⁶²Cu in the p3/2–f5/2–p1/2 shell model with pairing and quadrupole forces

⁶²Cu is modelled as one proton and five neutrons outside an inert ⁵⁶Ni core, in the finite basis of the orbits 1p3/2, 0f5/2 and 1p1/2 at ε = 0, 0.8 and 1.1 MeV. They interact only through isovector pairing of time-reversed states, with G = 0.2 MeV (so that a J = 0 pair in one orbit gains (j + ½)G), and the force −0.1 MeV·(r₁r₂/b²)² P₂(cos θ₁₂) between distinct nucleons, for oscillator orbitals of length b. Bound the ground-state energy E, the lowest of 1,290 levels.

After allowing for any numerical error, bounds are rounded outwards (lower ones down, upper ones up). Gaps come from the printed numbers, and each set of other percentages is rounded to sum to 100%, counting any unlisted rest.

Diagonal elements of the interaction V, in MeV:
p3/2–p3/2, J = 0…3: −0.81, −0.08, 0.24, −0.08
p3/2–f5/2, J = 1…4: −0.35, 0.10, 0.20, −0.15 (T = 0) and −0.30, −0.01, 0.31, −0.08 (T = 1)
p3/2–p1/2, J = 1, 2: −0.41, −0.08 (T = 0) and 0.41, 0.08 (T = 1)
f5/2–f5/2, J = 0…5: −1.06, −0.30, −0.05, 0.19, 0.23, −0.17
f5/2–p1/2, J = 2, 3: 0.06, −0.28 (T = 0) and −0.06, 0.28 (T = 1)
p1/2–p1/2, J = 0, 1: −0.20, 0
Between J = 0 pairs in p3/2, f5/2, p1/2, V ≈ [−0.81, −0.59, −0.86; −0.59, −1.06, −0.83; −0.86, −0.83, −0.20].

Average over all determinants of protons (p3/2)¹, neutrons (p3/2)⁴ (f5/2)¹. Pair counts times means of the unrounded V, isospin 0 then 1, are 2.5·(−0.081) + 7.5·0.068 for p3/2–p3/2 and 0.5·(−0.020) + 4.5·0.020 for p3/2–f5/2. With Σε = 0.8, this centroid, which E can't exceed, is about 1.19.

H is the sum over 15 pairs of V + (ε₁ + ε₂)/5, whose lowest eigenvalues, with their (J, T), are at least −1.999 (0, 1), −0.799 (1, 0), −0.674 (1, 0) and −0.525 (2, 0). So E ≥ 15·(−1.999) ≥ −29.99. By Yang's bound one pair state holds at most 6·20/(2·24) = 5/2 pairs, so filling the multiplets gives E ≥ (15/2)·(−1.999) + (15/2)·(−0.799) ≥ −20.99.

Minimizing ⟨H⟩ over two-body density matrices that obey necessary conditions gives a lower bound. Coupled to good angular momentum, the matrix has 63 entries, with ⟨T²⟩ ≥ 6. D, Q and G require ⟨O†O⟩ ≥ 0 for O = aa, a†a† and a†a, and T1 and T2 require ⟨O†O + OO†⟩ ≥ 0 for a†a†a† and a†a†a, in blocks labelled by the rank and isospin of O. Where a row's optimum clearly violates a block not yet imposed, one is named. The last row gives up isospin averaging, to fix exactly Z = 1 valence proton.
conditions | blocks, largest size | E ≥ | gap | violated eigenvalue | time
D | 10, 5 | −29.98 | 1162% | G(1, 0): −1.3 | 20 ms
DQ | 20, 5 | −29.98 | 1162% | G(1, 0): −1.3 | 40 ms
DG | 22, 8 | −5.26 | 161% | T2(1/2, 1/2): −0.10 | 50 ms
DQG | 32, 8 | −5.26 | 161% | T2(1/2, 1/2): −0.10 | 70 ms
+T1 | 45, 22 | −5.26 | 161% | T2(1/2, 1/2): −0.10 | 0.1 s
+T2 | 60, 66 | −4.01 | 111% | – | 0.9 s
+sharp Z | 64, 130 | −2.46 | 48% | – | 16 s
From above, Hartree–Fock (0.2 s) gives −0.17 and diagonalization (1,290 states, 40 ms) gives −1.28. So −2.46 ≤ E ≤ −1.28 MeV, with the lower bound from the +sharp Z row, whose own certificate isn't printed. Gaps to that upper bound are shares of 2.47 MeV, the trial state's gain below the centroid.

In the trial state, the DQG certificate's squares make up its gap of 3.98 MeV (G 57%, D 43%). Of its 12 G blocks, these matter most. Listed, from unrounded values, are the lowest eigenvalue at the DQ optimum, the MeV lost if the block is dropped, its squares' value in the trial state, and the main transitions in its leading square (where that is well determined).
block | eigenvalue | loss | value | transitions
(1, 0) | −1.33 | 2.8 | 1.10 | 55% f5/2→f5/2, 23% p1/2→p1/2, 18% f5/2→p3/2
(2, 0) | −1.27 | 0.24 | 0.50 | 50% f5/2→p3/2, 25% p3/2→f5/2, 11% p1/2→f5/2
(3, 0) | −1.22 | 0.11 | 0.42 | 62% p3/2→p3/2, 27% f5/2→f5/2, 4% f5/2→p3/2
(4, 0) | −0.95 | 0.078 | 0.14 | 68% f5/2→p3/2, 32% p3/2→f5/2
(5, 0) | −0.74 | 0.015 | 0.07 | 100% f5/2→f5/2
(0, 0) | 1.12 | 0.010 | 0.03 | –

The orbits' occupations (uncertified), and the number of pairs in the fullest J = 0 isotriplet, with I the total spin:
optimum | p3/2 | f5/2 | p1/2 | pairs | ⟨I²⟩
DQ | 2.44 | 2.23 | 1.33 | 15.00 | −118.7
DQG | 2.57 | 2.69 | 0.74 | 2.42 | 0.0
+T1 | 2.57 | 2.69 | 0.74 | 2.42 | 0.0
+T2 | 2.85 | 2.62 | 0.53 | 1.96 | 0.4
Hartree–Fock | 2.96 | 2.52 | 0.52 | 0.59 | 18.1
diagonalization | 3.00 | 2.47 | 0.53 | 0.97 | 2.0

Neighbouring nuclei, with the same H, have these two lower bounds and upper bound:
nucleus | DQG | +T2, proton number fixed exactly | E ≤
⁶⁰Cu | −4.08 | −2.67 | −1.73
⁶¹Cu | −4.76 | −2.80 | −2.31
⁶²Cu | −5.26 | −2.46 | −1.28
⁶³Cu | −5.47 | −1.70 | −1.26
⁶⁴Cu | −5.13 | −0.53 | 0.72
Removing a neutron from ⁶²Cu changes E by −1.52 to 0.15 MeV. E(⁶¹Cu) + E(⁶³Cu) − 2E(⁶²Cu) is between −1.94 and 1.35, which leaves its sign open.